The mixture A₁₀B₂ in a one-dimensional trap, with contact forces

Ten bosons A of mass 1 and two bosons B of mass 6 move in ℝ, each with p²/2m + ½mx² (ħ = ω = 1). A pair at distance r has V = 0 for AA, V = −δ(r) for AB and V = 0 for BB. E is the ground-state energy.

Bounds, including those on the pairs' levels, are rounded outwards (lower ones down, upper ones up). The gap and percentages come from the printed numbers.

The total mass is 10 + 12 = 22. Post's identity makes H − 1/2 a sum of pair terms ½wp² + ½kr² + V, with k = mm′/22 and w = (m + m′)²/(22mm′). For gδ(r) the lowest level is η√(wk), where 2Γ(¾ − η/2)/Γ(¼ − η/2) = −γ and γ = g/(w³k)^¼.
pair | number | k | w | √(wk) | γ | η | level ≥
AA | 45 | 1/22 | 2/11 | 0.09091 | 0 | 0.5000 | 0.0454
AB | 20 | 3/11 | 49/132 | 0.31818 | −2.90972 | −4.20436 | −1.3378
BB | 1 | 18/11 | 2/11 | 0.5455 | 0 | 0.5000 | 0.2727
So E ≥ 0.5 + 45 × 0.0454 − 20 × 1.3378 + 0.2727 = −23.9403.

The internal kinetic energy of A₁₀ and B₂ can be reshared, since any normalized mix of pᵢ − P/N, pⱼ − P′/N′ and two species' relative momentum is conjugate to r, with P and P′ their total momenta. A share s from N bosons of total mass M gives like pairs w = 4s/M, and n unlike pairs √w = Σ√(s(N − 1)²/Mn) + √((M + M′)²/22MM′n). A gives 0.012 (was 5/11) to AA and 0.988 (was 6/11) to AB; B gives 0.982 (was 5/11) to AB and 0.018 (was 6/11) to BB (40 ms to optimize).
pair | w, rounded down | √(wk) | γ | η | level ≥
AA | 0.012 × 2/5 ≥ 0.0048000 | 0.01477 | 0 | 0.5000 | 0.0073
AB | [√(0.988 × 81/200) + √(0.982 × 1/240) + √(11/1200)]² ≥ 0.62769 | 0.41375 | −1.96227 | −1.86567 | −0.7720
BB | 0.018 × 1/3 ≥ 0.0060000 | 0.09909 | 0 | 0.5000 | 0.0495
Now E ≥ 0.5 + 45 × 0.0073 − 20 × 0.7720 + 0.0495 = −14.5620.

From above take exp(−½Σar²), with a = 0.11 for AA, 1.5 for AB and 3.8 for BB. A pair has ⟨r²⟩ = (1/2)R and ⟨δ⟩ = 1/√(πR), where R is its resistance in a network of conductances a. Modes within A have stiffness 10 × 0.11 + 2 × 1.5 = 4.1 and within B have stiffness 10 × 1.5 + 2 × 3.8 = 22.6. Energies are rounded up.
pair | R | (1/4)a(1/m + 1/m′) | (1/4)kR | ⟨V⟩ | all such pairs
AA | 2/4.1 ≈ 0.4878 | 0.0550 | 0.0056 | 0 | 2.7270
AB | (9/10)/4.1 + (1/2)/22.6 + 1/30.00 ≈ 0.27497 | 0.4375 | 0.0188 | −1.0759 | −12.3920
BB | 2/22.6 ≈ 0.08850 | 0.3167 | 0.0363 | 0 | 0.3530
With the centre of mass, E ≤ −8.8120.

So −14.5620 ≤ E ≤ −8.8120. The gap 5.7500 is 27% of the trial state's Σ|⟨V⟩| = 21.5, and resharing closed 62% of Post's. Gaussians of the unrounded widths overshoot the reshared levels by totals of 0.0342 for AA, 5.7118 for AB and 0.0038 for BB, leaving 0.0002 for the trial state's extra kinetic energy and rounding.

Changing only AB gives:
V for AB | A's share to AB | Post | reshared | upper
δ(r) | 0.73 | 10.333 | 10.479 | 14.486
−0.5δ(r) | 0.91 | −3.305 | −1.550 | −0.059
−2δ(r) | 0.999 | −104.895 | −62.336 | −39.430